Testing the correlations of five spins 1

Let Cᵢⱼ = ⟨Sᵢ·Sⱼ⟩, with ħ = 1. Does any state have these values?
  (a) C₁₂ = −0.2, C₁₃ = 0.1, C₁₄ = 0.7, C₁₅ = −1, C₂₃ = −1.4, C₂₄ = −0.2, C₂₅ = 0.2, C₃₄ = −0.4, C₃₅ = −0.1, C₄₅ = −0.7
  (b) C₁₂ = −0.5, C₁₃ = −0.2, C₁₄ = −1.3, C₁₅ = 0.3, C₂₃ = −1.5, C₂₄ = −0.1, C₂₅ = 0.1, C₃₄ = −0.5, C₃₅ = −0.3, C₄₅ = −0.1
  (c) C₁₂ = −0.5, C₁₃ = −1, C₁₄ = −1.6, C₁₅ = −0.8, C₂₃ = −0.5, C₂₄ = −1, C₂₅ = −0.6, C₃₄ = −0.1, C₃₅ = −0.9, C₄₅ = 0.2
  (d) C₁₂ = −1.6, C₁₃ = −0.9, C₁₄ = −0.6, C₁₅ = −0.4, C₂₃ = −0.4, C₂₄ = −0.9, C₂₅ = 0, C₃₄ = −0.7, C₃₅ = −1.4, C₄₅ = −0.9

(a) Each lies in a pair's range, [−2, 1]. The total spin S of a group fixes Σ Sᵢ·Sⱼ over its pairs at [S(S+1) − Σ s(s+1)]/2, and two groups with largest spins a ≥ b have a scalar product of at least −b(a + 1). So sums of C have floors, which the tables test on each group of sites.

For three sites, the sum over all pairs is at least (0 − 3·2)/2, at S = 0. The sum from each site in turn to the rest, such as C₁₂ + C₁₃, is at least (−1)·3.
sites | all pairs ≥ −3 | each site with the rest ≥ −3
1 2 3 | −1.5 | −0.1, −1.6, −1.3
1 2 4 | 0.3 | 0.5, −0.4, 0.5
1 2 5 | −1 | −1.2, 0, −0.8
1 3 4 | 0.4 | 0.8, −0.3, 0.3
1 3 5 | −1 | −0.9, 0, −1.1
1 4 5 | −1 | −0.3, 0, −1.7
2 3 4 | −2 | −1.6, −1.8, −0.6
2 3 5 | −1.3 | −1.2, −1.5, 0.1
2 4 5 | −0.7 | 0, −0.9, −0.5
3 4 5 | −1.2 | −0.5, −1.1, −0.8

For four sites, the sum over all pairs is at least (0 − 4·2)/2, at S = 0. The sum from each site in turn to the rest, such as C₁₂ + C₁₃ + C₁₄, is at least (−1)·4. The three ways of splitting them into two pairs give sums such as C₁₃ + C₁₄ + C₂₃ + C₂₄, of at least (−2)·3.
sites | all pairs ≥ −4 | each site with the rest ≥ −4 | two against two ≥ −6
1 2 3 4 | −1.4 | 0.6, −1.8, −1.7, 0.1 | −0.8, −1.3, −0.7
1 2 3 5 | −2.4 | −1.1, −1.4, −1.4, −0.9 | −2.1, −2.7, 0
1 2 4 5 | −1.2 | −0.5, −0.2, −0.2, −1.5 | −0.3, −2.1, 0
1 3 4 5 | −1.4 | −0.2, −0.4, −0.4, −1.8 | −0.8, −2, 0
2 3 4 5 | −2.6 | −1.4, −1.9, −1.3, −0.6 | −0.5, −2.3, −2.4

For five sites, the sum over all pairs is at least (0 − 5·2)/2, at S = 0. The sum from each site in turn to the rest, such as C₁₂ + C₁₃ + C₁₄ + C₁₅, is at least (−1)·5.
sites | all pairs ≥ −5 | each site with the rest ≥ −5
1 2 3 4 5 | −3 | −0.4, −1.6, −1.8, −0.6, −1.6

All pass, which alone proves nothing. They belong to the mixture of 70% (2,3)↑₁↑₄↓₅, 20% (3,4)↓₁↑₂↑₅ and 10% (2,4)↑₁↑₃↓₅, where (i,j) is a singlet and an arrow a fully polarized spin.

(b) Each lies in a pair's range, [−2, 1].

sites | all pairs ≥ −3 | each site with the rest ≥ −3
1 2 3 | −2.2 | −0.7, −2, −1.7
1 2 4 | −1.9 | −1.8, −0.6, −1.4
1 2 5 | −0.1 | −0.2, −0.4, 0.4
1 3 4 | −2 | −1.5, −0.7, −1.8
1 3 5 | −0.2 | 0.1, −0.5, 0
1 4 5 | −1.1 | −1, −1.4, 0.2
2 3 4 | −2.1 | −1.6, −2, −0.6
2 3 5 | −1.7 | −1.4, −1.8, −0.2
2 4 5 | −0.1 | 0, −0.2, 0
3 4 5 | −0.9 | −0.8, −0.6, −0.4

sites | all pairs ≥ −4 | each site with the rest ≥ −4 | two against two ≥ −6
1 2 3 4 | −4.1 | −2, −2.1, −2.2, −1.9 | −3.1, −3.8, −1.3
1 2 3 5 | −2.1 | −0.4, −1.9, −2, 0.1 | −1.3, −2, −0.9
1 2 4 5 | −1.6 | −1.5, −0.5, −1.5, 0.3 | −1, −0.4, −1.8
1 3 4 5 | −2.1 | −1.2, −1, −1.9, −0.1 | −1.8, −0.5, −1.9
2 3 4 5 | −2.4 | −1.5, −2.3, −0.7, −0.3 | −0.8, −2, −2

So no state has them: C₁₂ + C₁₃ + C₁₄ + C₂₃ + C₂₄ + C₃₄ = −0.5 − 0.2 − 1.3 − 1.5 − 0.1 − 0.5 = −4.1 is 2.5% beyond its floor.

(c) Each lies in a pair's range, [−2, 1].

sites | all pairs ≥ −3 | each site with the rest ≥ −3
1 2 3 | −2 | −1.5, −1, −1.5
1 2 4 | −3.1 | −2.1, −1.5, −2.6
1 2 5 | −1.9 | −1.3, −1.1, −1.4
1 3 4 | −2.7 | −2.6, −1.1, −1.7
1 3 5 | −2.7 | −1.8, −1.9, −1.7
1 4 5 | −2.2 | −2.4, −1.4, −0.6
2 3 4 | −1.6 | −1.5, −0.6, −1.1
2 3 5 | −2 | −1.1, −1.4, −1.5
2 4 5 | −1.4 | −1.6, −0.8, −0.4
3 4 5 | −0.8 | −1, 0.1, −0.7

So no state has them: C₁₂ + C₁₄ + C₂₄ = −0.5 − 1.6 − 1 = −3.1 is 3.3% beyond its floor.

(d) Each lies in a pair's range, [−2, 1].

sites | all pairs ≥ −3 | each site with the rest ≥ −3
1 2 3 | −2.9 | −2.5, −2, −1.3
1 2 4 | −3.1 | −2.2, −2.5, −1.5
1 2 5 | −2 | −2, −1.6, −0.4
1 3 4 | −2.2 | −1.5, −1.6, −1.3
1 3 5 | −2.7 | −1.3, −2.3, −1.8
1 4 5 | −1.9 | −1, −1.5, −1.3
2 3 4 | −2 | −1.3, −1.1, −1.6
2 3 5 | −1.8 | −0.4, −1.8, −1.4
2 4 5 | −1.8 | −0.9, −1.8, −0.9
3 4 5 | −3 | −2.1, −1.6, −2.3

So no state has them: C₁₂ + C₁₄ + C₂₄ = −1.6 − 0.6 − 0.9 = −3.1 is 3.3% beyond its floor.